Making a bootstrap see the offset charge of a loop of four Josephson junctions

Superconducting islands 1, 2 and 3 and the ground, 0, are joined by the junctions 1–0 (area 0.75), 1–3, 2–0 and 2–3 (area 0.5). A junction of the default area, 1, has capacitance C and Josephson energy 0.5, in units of e²/2C. H = 4(n − g)ᵀc⁻¹(n − g) + V, where c is the capacitance matrix in units of C, nⱼ = −i ∂/∂φⱼ counts Cooper pairs, with no cut-off, the offset charges are g = (0.3, 0, 0), and
  V = −0.375 cos φ₁ − 0.5 cos φ₂ − 0.5 cos(φ₁ − φ₃) − 0.25 cos(φ₂ − φ₃).
Bound the ground energy E₀.

Bounds, including those on the charging energy, ε and the shift, are rounded outwards (lower ones down, upper ones up). Gaps and percentages come from the printed numbers.

Here c = [1.75, 0, −1; 0, 1.5, −0.5; −1, −0.5, 1.5], so the charging energy at g = 0 is 4n₁² + 2n₁n₂ + 6n₁n₃ + 3.25n₂² + 3.5n₂n₃ + 5.25n₃². With the offsets it is 4n₁² + 2n₁n₂ + 6n₁n₃ + 3.25n₂² + 3.5n₂n₃ + 5.25n₃² − 2.4n₁ − 0.6n₂ − 1.8n₃ + 0.36. With uⱼ = exp(iφⱼ), n − g has the same commutators as n, so squares alone can't prove more than the ground energy at g = 0. But charges are integers, which makes each of these products P nonnegative:
  n₁(n₁ − 1), n₂(n₂ − 1), n₃(n₃ − 1), (n₁ + n₂)(n₁ + n₂ − 1), (n₁ + n₃)(n₁ + n₃ − 1), (n₂ + n₃)(n₂ + n₃ − 1), (n₁ − n₃)(n₁ − n₃ − 1), (n₁ − n₂)(n₁ − n₂ − 1), (n₂ − n₃)(n₂ − n₃ − 1), (n₁ + n₂ + n₃)(n₁ + n₂ + n₃ − 1)

Subtracting
  0.5n₁(n₁ − 1) + 1.1(n₁ + n₃)(n₁ + n₃ − 1) + 0.5(n₁ + n₂ + n₃)(n₁ + n₂ + n₃ − 1)
leaves the charging energy 1.9n₁² + n₁n₂ + 2.8n₁n₃ + 2.75n₂² + 2.5n₂n₃ + 3.65n₃² − 0.3n₁ − 0.1n₂ − 0.2n₃ + 0.36, which is at least 0.348 for all real n. Its offset can only raise the energy, so E₀ ≥ 0.348 + min ε, where ε is the local energy of any exp F under 1.9n₁² + n₁n₂ + 2.8n₁n₃ + 2.75n₂² + 2.5n₂n₃ + 3.65n₃² + V. Take
  F = 0.17 cos φ₁ + 0.16 cos φ₂ + 0.16 cos(φ₁ − φ₃) + 0.06 cos(φ₂ − φ₃)
  ∂₁F = −0.17 sin φ₁ − 0.16 sin(φ₁ − φ₃)
  ∂₂F = −0.16 sin φ₂ − 0.06 sin(φ₂ − φ₃)
  ∂₃F = 0.16 sin(φ₁ − φ₃) + 0.06 sin(φ₂ − φ₃)
  ε = −0.104875 − 0.052 cos φ₁ − 0.06 cos φ₂ − 0.028 cos φ₃ + 0.027455 cos 2φ₁ + 0.0136 cos(φ₁ + φ₂) − 0.06 cos(φ₁ − φ₃) − 0.028 cos(φ₁ − φ₂) + 0.0352 cos 2φ₂ − 0.016 cos(φ₂ − φ₃) + 0.0136 cos(2φ₁ − φ₃) − 0.02838 cos(φ₁ + φ₂ − φ₃) + 0.00918 cos(φ₁ − φ₂ + φ₃) + 0.0192 cos(φ₁ − φ₂ − φ₃) + 0.0144 cos(2φ₂ − φ₃) + 0.0352 cos(2φ₁ − 2φ₃) + 0.0144 cos(φ₁ + φ₂ − 2φ₃) + 0.00702 cos(2φ₂ − 2φ₃)
A sum of squares proves ε ≥ −0.3, so E₀ ≥ 0.048. On the charge states (−1, 0, 1), (0, −1, 0), (0, 0, 0), (0, 1, 0), (1, 0, −1), (1, 0, 0),
  H = [4.21, 0, −0.25, 0, 0, 0; 0, 4.21, −0.25, 0, 0, 0; −0.25, −0.25, 0.36, −0.25, −0.25, −0.1875; 0, 0, −0.25, 3.01, 0, 0; 0, 0, −0.25, 0, 3.01, 0; 0, 0, −0.1875, 0, 0, 1.96],
and the vector (0.06, 0.06, 1, 0.09, 0.09, 0.11) gives E₀ ≤ 0.263.

Level L imposes ⟨O†O⟩ ≥ 0 on products of up to L of V's exponentials, or up to L − 1 and one charge, and ⟨O†PO⟩ ≥ 0 on products of up to L − 1. The duals are checked exactly. The gap is the distance to the best upper bound, relative to the shift E₀(g) − E₀(0) ≈ 0.347.

L | free moments | lower bound without P | with P | gap | seconds
1 | 38 | −0.22 | 0.06 | 0.54 | 0.07
2 | 340 | −0.1017 | 0.2443 | 0.0040 | 8

A trial state with all |nⱼ| ≤ 9 gives E₀ ≤ 0.2457. At g = 0, level 2 with P and a similar trial state put E₀(0) in [−0.10162, −0.10096], so the shift lies in [0.34526, 0.34732]. At level 2 the heaviest term with P is about 1.2 O†PO, with P = (n₁ + n₃)(n₁ + n₃ − 1) and O ≈ 1 − 0.1u₂ + 0.1u₂⁻¹ − 0.1u₁u₃⁻¹ + 0.1u₁⁻¹u₃, rounded to tenths and without any smaller terms.

kept at level 2 (selected cases) | lower bound | part of the full gain
no P | −0.1017 | 0%
only ⟨P⟩ ≥ 0 | 0.2137 | 91.2%
only single islands' P | 0.1872 | 83.5%
only P = n₁(n₁ − 1) | 0.0927 | 56.2%
only P = n₂(n₂ − 1) | −0.1017 | 0%
only P = n₃(n₃ − 1) | −0.1017 | 0%
only P = (n₁ + n₂)(n₁ + n₂ − 1) | 0.0027 | 30.2%
only P = (n₁ + n₃)(n₁ + n₃ − 1) | 0.1791 | 81.2%
only P = (n₂ + n₃)(n₂ + n₃ − 1) | −0.1017 | 0%
only P = (n₁ + n₂ + n₃)(n₁ + n₂ + n₃ − 1) | 0.0927 | 56.2%
everything | 0.2443 | 100%

The last optimum without P has ⟨n⟩ = g, and its least ⟨P⟩ is ⟨(n₁ + n₃)(n₁ + n₃ − 1)⟩ = −0.20, which no integer charge allows.

As the first offset varies:

g₁ | E₀, from level 2 and a trial state
0 | [−0.10162, −0.10096]
0.1 | [−0.06289, −0.06206]
0.2 | [0.0531, 0.0542]
0.4 | [0.5004, 0.5024]